Three lower bounds compared for a quadratic-plus-sextic potential in three dimensions

(a) A particle in three dimensions has H = −∇² + V with V = r⁶/2 − 2r² (ħ²/2m = 1). E₀ is its lowest energy. Bound E₀ by a solvable potential, by a factorization and by Temple's inequality.
(b) E₀ is its lowest energy with angular momentum ℓ = 1. The rest is as in (a).

Bounds are rounded outwards (lower ones down, upper ones up), and energy variances are rounded up. Gaps, percentages and ratios of misses come from the rounded numbers as printed.

(a) The ground state has no node, so work among radial states. Here ∇²ψ = ψ″ + 2ψ′/r, with weight r².

The harmonic potential V₀ = r² has levels eₙ = 4n + 3. Since
  V − V₀ + 23/8 = r⁶/2 − 3r² + 23/8 = (r² − 3/2)²(r²/2 + 15/16) + (9/16)(r² − 7/6)² ≥ 0
min–max gives E₀ ≥ 3 − 23/8 = 1/8.

For real W(r), integrating ‖ψ′ + Wψ‖² by parts gives H = A†A + U, with A = d/dr + W and U = V + div W − W², where div W = W′ + 2W/r (it is enough to treat ψ that vanish near r = 0). As A†A ≥ 0, E₀ ≥ inf U, and a number lies under U if the difference can be written with no negative term. With W = br³ + ar, U = (1/2 − b²)r⁶ − 2abr⁴ + (−a² + 5b − 2)r² + 3a, and inf U is largest near a = 0.546 and b = 0.563. For W = 11r³/20 + 11r/20,
  div W = 11r²/4 + 33/20 and W² = 121r⁶/400 + 121r⁴/200 + 121r²/400
  U = 79r⁶/400 − 121r⁴/200 + 179r²/400 + 33/20
  U − 81/50 = 79r⁶/400 − 121r⁴/200 + 179r²/400 + 3/100 = (79/400)r²(r² − 31/20)² + (29/4000)(r² − 2)² + 321r²/160000 + 1/1000 ≥ 0
so E₀ ≥ 81/50 = 1.62.

Let E₁ be the next level in this sector. The harmonic potential V₀ = 4r² has levels eₙ = 2(4n + 3). Since
  V − V₀ + 8 = r⁶/2 − 6r² + 8 = (r² − 2)²(r²/2 + 2) ≥ 0
min–max gives E₁ ≥ 14 − 8 = 6. If E₁ ≥ ρ, then (H − E₀)(H − ρ) ≥ 0, so a state of mean energy η < ρ and variance σ² gives Temple's bounds η − σ²/(ρ − η) ≤ E₀ ≤ η.

For ψ = φ = e^(−r²), (H − 6)ψ = (r⁶/2 − 6r²)φ. Averaging over the normalized φ², ⟨rⁿ⁺²⟩/⟨rⁿ⟩ = (n + 3)/4, so ⟨r²⟩ = 3/4, ⟨r⁴⟩ = 15/16, ⟨r⁶⟩ = 105/64, ⟨r⁸⟩ = 945/256 and ⟨r¹²⟩ = 135135/4096. Then
  (ψ, (H − 6)ψ) = ⟨r⁶/2 − 6r²⟩ = 105/128 − 9/2 = −471/128
  ‖(H − 6)ψ‖² = ⟨r¹²/4 − 6r⁸ + 36r⁴⟩ = 135135/16384 − 2835/128 + 135/4 = 325215/16384
so η = 6 − 471/128 = 297/128 and σ² = 325215/16384 − (471/128)² < 6.31. Thus E₀ ≥ 297/128 − 6.31/(6 − 297/128) > 0.60.

So 1.62 ≤ E₀ ≤ 2.33, a gap of 22% of the zero-point energy (3.30). Numerically (uncertified) E₀ ≈ 1.756. On the same scale the lower bounds 0.12, 1.62 and 0.60 miss it by 50%, 4.1% and 35%, and the upper by 17%. Here the factorization comes 1.156/0.136 = 8.5 times closer than Temple's inequality.

(b) Writing ψ = rYf(r), with Y a spherical harmonic, makes f a radial function in 5 dimensions, with ∇²f = f″ + 4f′/r and weight r⁴.

The harmonic potential V₀ = 9r²/4 has levels eₙ = (3/2)(4n + 5). Since
  V − V₀ + 29/6 = r⁶/2 − 17r²/4 + 29/6 = (r² − 3/2)²(r²/2 + 3/16) + (21/16)(r² − 11/6)² ≥ 0
min–max gives E₀ ≥ 15/2 − 29/6 = 8/3.

For real W(r), integrating ‖f′ + Wf‖² by parts gives H = A†A + U, with A = d/dr + W and U = V + div W − W², where div W = W′ + 4W/r (it is enough to treat f that vanish near r = 0). With W = br³ + ar, U = (1/2 − b²)r⁶ − 2abr⁴ + (−a² + 7b − 2)r² + 5a, and inf U is largest near a = 0.868 and b = 0.514. For W = r³/2 + 7r/8,
  div W = 7r²/2 + 35/8 and W² = r⁶/4 + 7r⁴/8 + 49r²/64
  U = r⁶/4 − 7r⁴/8 + 47r²/64 + 35/8
  U − 43/10 = r⁶/4 − 7r⁴/8 + 47r²/64 + 3/40 = (r² − 9/5)²(r²/4 + 5/216) + r⁴/540 + 37r²/4800 ≥ 0
so E₀ ≥ 43/10 = 4.3.

The harmonic potential V₀ = 4r² has levels eₙ = 2(4n + 5). Since
  V − V₀ + 8 = r⁶/2 − 6r² + 8 = (r² − 2)²(r²/2 + 2) ≥ 0
min–max gives E₁ ≥ 18 − 8 = 10.

For f = φ = e^(−5r²/4), (H − 25/2)f = (r⁶/2 − 33r²/4)φ. Averaging over the normalized φ², ⟨rⁿ⁺²⟩/⟨rⁿ⟩ = (n + 5)/5, so ⟨r²⟩ = 1, ⟨r⁴⟩ = 7/5, ⟨r⁶⟩ = 63/25, ⟨r⁸⟩ = 693/125 and ⟨r¹²⟩ = 27027/625. Then
  (f, (H − 25/2)f) = ⟨r⁶/2 − 33r²/4⟩ = 63/50 − 33/4 = −699/100
  ‖(H − 25/2)f‖² = ⟨r¹²/4 − 33r⁸/4 + 1089r⁴/16⟩ = 27027/2500 − 22869/500 + 7623/80 = 603603/10000
so η = 25/2 − 699/100 = 551/100 and σ² = 603603/10000 − (699/100)² < 11.6. Thus E₀ ≥ 551/100 − 11.6/(10 − 551/100) > 2.92.

So 4.30 ≤ E₀ ≤ 5.51, a gap of 20% of the height above the bottom of the well (6.08). Numerically (uncertified) E₀ ≈ 4.537. On the same scale the lower bounds 2.66, 4.30 and 2.92 miss it by 31%, 3.9% and 27%, and the upper by 16%. Here the factorization comes 1.617/0.237 ≈ 6.8 times closer than Temple's inequality.